Weighted clusters for the spin-1 bilinear-biquadratic model on the frustrated bilayer triangular lattice, J = (−1, −1, −1), b = 2

Spins 1 sit on the infinite frustrated bilayer triangular lattice. Its 2D cell has two sites (A1, A2), and A1(1,0) is A1 shifted by (1,0) cells. Each cell's 13 bonds form three symmetry classes:
class 1, J₁ = −1: A1–A1(1,0), A1–A1(0,1), A1–A1(1,−1), A2–A2(1,0), A2–A2(0,1), A2–A2(1,−1) (in a layer, making separate nets)
class 2, J₂ = −1: A1–A2 (rungs, making dimers)
class 3, J₃ = −1: A1–A2(1,0), A1–A2(−1,0), A1–A2(0,1), A1–A2(0,−1), A1–A2(1,−1), A1–A2(−1,1) (diagonals between the layers, making a connected net)
H = Σ J [Sᵢ·Sⱼ + b (Sᵢ·Sⱼ)²] counts each bond once, with b = 2 and ħ = 1. Bound the ground-state energy per site, e.

Bounds are rounded outwards (lower ones down, upper ones up), and a tiny safety margin can shift even round values. Gaps and percentages come from the printed numbers.

Let c₁, c₂, c₃ be the means of ⟨S·S⟩ over each class and q₁, q₂, q₃ those of ⟨(S·S)²⟩ over each class. Then e = −3c₁ − 0.5 c₂ − 3c₃ − 6q₁ − q₂ − 6q₃. One bond has S·S = −2, −1, 1 at total spin 0, 1, 2, with levels −6, −1, −3. Term by term, e ≥ −(13/2) × 6 = −39.0000.

Any state bounds e from above. These repeat a unit along the given cell vectors, perhaps with commuting or disjoint gates on top, so that interval arithmetic can evaluate them on the infinite lattice.
optimized unit | repeated by | e ≤
two unentangled spins | (1,0) (0,1) | −26 + 10⁻⁶
one 10-site cluster | (2,−3) (1,1) | −26.1795
two 10-site clusters joined by six 3-site and one 2-site gate | (5,−5) (1,1) | −26.2466

For Anderson's cluster bound, spread one cell's total couplings, −6 for c₁, −1 for c₂, −6 for c₃, −12 for q₁, −2 for q₂ and −12 for q₃, over the matching terms in a cluster, to make an operator W. Averaged over its symmetry copies, ⟨W⟩ = 2e in the ground state, so e ≥ λ/2 for its lowest eigenvalue λ. The weights can be tuned, and other terms added with weights that cancel over equivalent places, since neither changes that average. These are six of 43 clusters tried with tuned weights, each the best trade-off of bound and simplicity in its size range, except II, picked as a weaker contrast:
I, a tetrahedron: A1, A2, A2(1,0), A2(0,1)
II, a tetrahedron: A1, A2, A1(1,0), A2(1,0)
III, a 5-site simplex: A1, A2, A1(1,0), A2(1,0), A2(0,1)
IV, A1 with six of its 13 neighbours: A1, A1(−1,0), A2, A1(0,−1), A1(−1,1), A2(0,−1), A2(−1,1)
V, A1 with seven of its 13 neighbours: A1, A2, A1(1,0), A1(−1,0), A1(0,1), A1(0,−1), A1(1,−1), A1(−1,1)
VI, a 6-site simplex with four of its 18 neighbours: A1, A2, A1(1,0), A1(0,1), A2(1,0), A2(0,1), A1(1,1), A1(1,−1), A2(1,1), A2(1,−1)

The table has certified lower bounds on e, with the number of free weights in brackets. The gap is from a row's best bound to the best trial state's energy, relative to 8.9133, that state's depth below the infinite-temperature energy −52/3.
cluster | sites | bonds by class | equal weights | tuned weights | added pair terms | added four-site terms | gap | seconds
I | 4 | 3+1+2 | −30.4834 | −30.3334 (2) | none free | none free | 46% | <0.1
II | 4 | 2+2+2 | −31.1075 | none free | none free | none free | 55% | <0.1
III | 5 | 4+2+4 | −28.7089 | −28.6926 (6) | none free | −28.6926 (7) | 27% | 0.1
IV | 7 | 7+3+7 | −28.0103 | −27.9144 (14) | −27.9142 (16) | −27.9142 (40) | 19% | 0.6
V | 8 | 12+1+6 | −28.0068 | −27.8850 (2) | none free | none free | 18% | 0.5
VI | 10 | 14+5+14 | −27.5973 | −27.4502 (16) | none free | not run | 14% | 12
On VI, tuned weights close 11% of the gap from −27.5973 and added pair terms none.

Number the sites of V from 1 to 8. Each row's terms share its weight evenly.
for | terms | equal weight | mean in a ground state of that W | tuned weight
c₁ | 1–3, 1–4, 1–5, 1–6, 1–7, 1–8 | −3 | −0.294 | −14.5
c₁ | 3–5, 3–7, 4–6, 4–8, 5–8, 6–7 | −3 | −0.472 | 8.5
c₂ | 1–2 | −1 | −0.239 | −1
c₃ | 2–3, 2–4, 2–5, 2–6, 2–7, 2–8 | −6 | −0.294 | −6
q₁ | 1–3, 1–4, 1–5, 1–6, 1–7, 1–8 | −6 | 2.283 | −20.4
q₁ | 3–5, 3–7, 4–6, 4–8, 5–8, 6–7 | −6 | 2.456 | 8.4
q₂ | 1–2 | −2 | 2.239 | −2
q₃ | 2–3, 2–4, 2–5, 2–6, 2–7, 2–8 | −12 | 2.283 | −12
Equal weights let q₁ be 2.283 on 1–3 but 2.456 on the equivalent 3–5. Tuning gives these two terms the weights −3.4 and 1.4, and both means become 2.302 in a mixture of the tuned W's lowest states. For total Sᶻ = 0, 1, 2, 3, 4, W's lowest levels are −55.7701, −55.7632, −54.7753, −53.7352, −52.2478, and no other sector goes below the least of them. With these rounded weights, interval Cholesky factorization proves W ≥ −55.7701, so e ≥ −27.8851. The table's −27.8850 comes from a separate certificate, with the weights tuned to seven decimals.

The best lower bound is the table's entry for VI with tuned weights, whose certificate isn't printed. So −27.4502 ≤ e ≤ −26.2466, which is 0.2466 to 1.4502 below the unentangled state's −26.
uncertified mean | optimum of cluster VI | best trial state | difference × coefficient in e
c₁ | −0.2279 | −0.0701 | −0.4734
c₂ | −0.1769 | −0.1030 | −0.0370
c₃ | −0.2279 | −0.0555 | −0.5172
q₁ | 2.2274 | 2.0552 | 1.0332
q₂ | 2.1769 | 2.0992 | 0.0777
q₃ | 2.2274 | 2.0408 | 1.1196
The last column adds up to 1.2029, which differs from cluster VI's gap of 1.2036 owing to rounding.

Retuning cluster V, without added terms, at other values of b gives these bounds, beside some of its uncertified means:
b | e ≥ | q₁ | q₂ | q₃
0.5 | −9.7501 | 1.00 | 1.00 | 1.00
1 | −13.0001 | 1.79 | 1.79 | 1.79
1.5 | −20.4379 | 2.30 | 2.21 | 2.30
2.5 | −35.3356 | 2.30 | 2.15 | 2.30
3 | −42.7880 | 2.31 | 2.14 | 2.31
4 | −57.6954 | 2.31 | 2.12 | 2.31
Used as a trial state at another b, the original ground state has energy e + (−3q₁ − 0.5 q₂ − 3q₃)(b − 2), which can't be below that row's bound. Since e ≤ −26.2466, b = 4 gives 3q₁ + 0.5 q₂ + 3q₃ ≤ (−57.6954 + 26.2466)/(−2) ≤ 15.725 and b = 1 gives 3q₁ + 0.5 q₂ + 3q₃ ≥ (−13.0001 + 26.2466)/1 ≥ 13.246.